Two protons and three neutrons in the 0g9/2 shell with a Gaussian force: bounds on the lowest I = 5/2, T = 1/2 level

Two protons and three neutrons occupy one j = 9/2 orbit, a finite basis of 20 states, as in the simplest model of ⁸⁵Mo on a ⁸⁰Zr core. In MeV,
H = −2 n₀ − 1.25 n₁ − 0.97 n₂ − 0.9 n₃ − 0.49 n₄ − 0.71 n₅ − 0.3 n₆ − 0.8 n₇ − 0.23 n₈ − 2.03 n₉,
where n_J counts the pairs of angular momentum J = 0, …, 9 (isospin 1 for even J, 0 for odd). The pair energies come, scaled and rounded, from an attraction ∝ exp(−r²/μ²) that acts only in even partial waves, with μ = 1 in units of the oscillator length. Bound E, the lowest of the 14 levels with total spin I = 5/2 and isospin T = 1/2.

Bounds are rounded outwards (lower ones down, upper ones up), and the certificate's collected terms down. Gaps and percentages come from the printed numbers.

⟨H⟩ depends only on the mean n_J ≥ 0, so minimizing it under any conditions that every state obeys bounds E from below. There are 5·4/2 = 10 pairs, so E ≥ 10·(−2.03) = −20.3. Written as a sum over pairs, T² fixes Y = n₀ + n₂ + n₄ + n₆ + n₈ at T(T + 1)/2 + 3·5·3/8 = 6. Likewise I² fixes X = 2 n₁ + 6 n₂ + 12 n₃ + 20 n₄ + 30 n₅ + 42 n₆ + 56 n₇ + 72 n₈ + 90 n₉ at I(I + 1) + 5·3·j(j + 1) = 35/4 + 1485/4 = 380. These sum rules give −19.63, at n₀ = 103/18, n₈ = 5/18 and n₉ = 4.

The square of the rank-k multipole operator (k = 2, …, 9) can't be negative. Recoupled into pairs, it is G_k = 5 + 2 Σ R_k(J) n_J ≥ 0, with R_k(J) = −10(−1)^J{9/2 9/2 J; 9/2 9/2 k} (a 6j symbol). The isovector one (k ≥ 1) is G′_k = 15 + 2 (Σ_(J even) − 3 Σ_(J odd)) R_k(J) n_J ≥ 0. The SO(5) quasi-spin Casimir gives n₀ = [(5 − v)(21 − v)/4 + t(t + 1) − 3/4]/10 at seniority v and reduced isospin t. State counting allows (v, t) = (3, 3/2), (3, 1/2) and (5, 1/2), with n₀ = 6/5, 9/10 and 0, so n₀ ≤ 6/5.

Of these 18 inequalities the minimum violates seven. Each step imposes the violated one that raises the bound most. Only the closest runners-up are named, and bounds come from the unrounded minima.
1. G₉ = 5 − (92378 n₀ − 75582 n₁ + 50388 n₂ − 27132 n₃ + 11628 n₄ − 3876 n₅ + 969 n₆ − 171 n₇ + 19 n₈ − n₉)/46189 is −6.44 there. Imposing G₉ ≥ 0 gives E ≥ −14.98, at n₀ ≈ 3.792, n₁ ≈ 1.579, n₈ ≈ 2.208 and n₉ ≈ 2.421. In its place, n₀ ≤ 6/5 would give −15.10, G′₁ (which was −16) would give −16.36 and G₅ (which was −6.2) would give −17.38.
2. Imposing n₀ ≤ 6/5 gives E ≥ −13.74, at n₀ = 6/5, n₁ ≈ 0.458, n₂ ≈ 2.55, n₄ ≈ 2.25 and n₉ ≈ 3.54. In its place, G₅ (which was −4.7) would give −14.43, G₇ (which was −2.3) would give −14.65 and G₃ (which was −5.7) would give −14.73.
3. G′₁ = 15 − (198 n₀ − 570 n₁ + 174 n₂ − 450 n₃ + 118 n₄ − 234 n₅ + 30 n₆ + 78 n₇ − 90 n₈ + 486 n₉)/99 is −9.3 there. Imposing G′₁ ≥ 0 gives E ≥ −13.31, at n₀ = 6/5, n₁ ≈ 1.11, n₂ ≈ 3.45, n₈ ≈ 1.35 and n₉ ≈ 2.89.
4. G₃ = 5 − (6006 n₀ + 4550 n₁ + 2093 n₂ − 555 n₃ − 2429 n₄ − 2709 n₅ − 1120 n₆ + 1568 n₇ + 2940 n₈ − 1764 n₉)/3003 is −1.1 there. Imposing G₃ ≥ 0 gives E ≥ −13.08, at n₀ = 6/5, n₁ ≈ 1.113, n₂ ≈ 2.887, n₄ ≈ 0.7133, n₈ ≈ 1.199 and n₉ ≈ 2.887.
Now all 18 hold, and G₉ is no longer tight. For a certificate, subtract the conditions with rounded multipliers, collect terms, and give all 10 pairs the lowest coefficient:
H ≥ H − 0.6886 (6/5 − n₀) − 0.1602 G′₁ − 0.2063 G₃ − 1.292 (Y − 6) − 0.005622 (X − 380)
≥ 5.6275 − 1.8704 n₀ − 1.8711 n₁ − 1.8704 n₂ − 1.7338 n₃ − 1.8704 n₄ − 1.4435 n₅ − 1.8566 n₆ − 0.8809 n₇ − 1.8705 n₈ − 1.8708 n₉
≥ 5.6275 − 10·1.8711 ≥ −13.09. The unrounded certificate, which isn't printed, proves the stronger −13.08.
Leaving out one group at a time, the linear program falls to −13.93 without seniority, to −13.74 without the G′_k and to −13.31 without the odd-rank G_k, and can spare the even-rank G_k.

Trial states in this sector bound E from above. One of greatest G₂, with n_J ≈ 0.41, 0.51, 2.35, 0.74, 1.46, 0.24, 0.31, 0.74, 1.47, 1.77, gives E ≤ −9.91. The best I = 5/2, T = 1/2 vector in 330 determinants (90 ms), with n_J ≈ 1.00, 0.56, 1.55, 0.39, 0.98, 0.45, 2.03, 0.57, 0.44, 2.03, gives E ≤ −10.65. The best vector's excess of 2.44 MeV over −13.09 comes from the certificate's terms (multiplier times value in the unrounded state), led by 0.2063·3.55 for G₃ (30%), 0.1602·4.53 for G′₁ (30%), 0.9902·0.568 for n₇ (23%), 0.4276·0.446 for n₅ (8%) and 0.6886·0.197 for (6/5 − n₀) (6%).

For O of the form a†a†a† (T1) or a†a†a (T2), the three-body terms of O†O + OO† ≥ 0 cancel, which leaves 49 matrix conditions on the n_J, of size ≤ 10. Step 4 violates ten, above all T2 at rank 11/2 and isospin 1/2. That one implies −23 n₀ + 88 n₁ − 20 n₂ + 145 n₃ + 5 n₄ + 75 n₅ + 17 n₆ + 35 n₇ + 30 n₈ − 39 n₉ ≥ 0, where step 4 has −60, and this cut alone gives −12.86. With all 49, a minimum (uncertified) has n_J ≈ 1.20, 0.79, 2.57, 0.54, 0.84, 0.00, 0.00, 0.00, 1.39, 2.66.
conditions | E ≥ | gap | time
sum rules | −19.63 | 287% | <1 ms
linear program | −13.08 | 78% | 3 ms
+ T1 | −13.08 | 78% | 30 ms
+ T2 | −12.51 | 59% | 90 ms
Gaps to the upper bound are shares of the 3.13 MeV of binding below −7.52, the mean energy of all T = 1/2 states. So −12.51 ≤ E ≤ −10.65 MeV, with the lower bound from the T2 row, whose own certificate isn't printed.

For 5 nucleons and I = 5/2, each isospin has its own value of Y, and so its own two lower bounds and upper bound:
T | levels | linear program | + T1, T2 | E ≤
1/2 | 14 | −13.08 | −12.51 | −10.65
3/2 | 9 | −10.82 | −10.13 | −8.03
5/2 | 2 | −5.70 | −5.53 | −4.95
This proves that T = 1/2 lies lowest, by at least 0.52 MeV.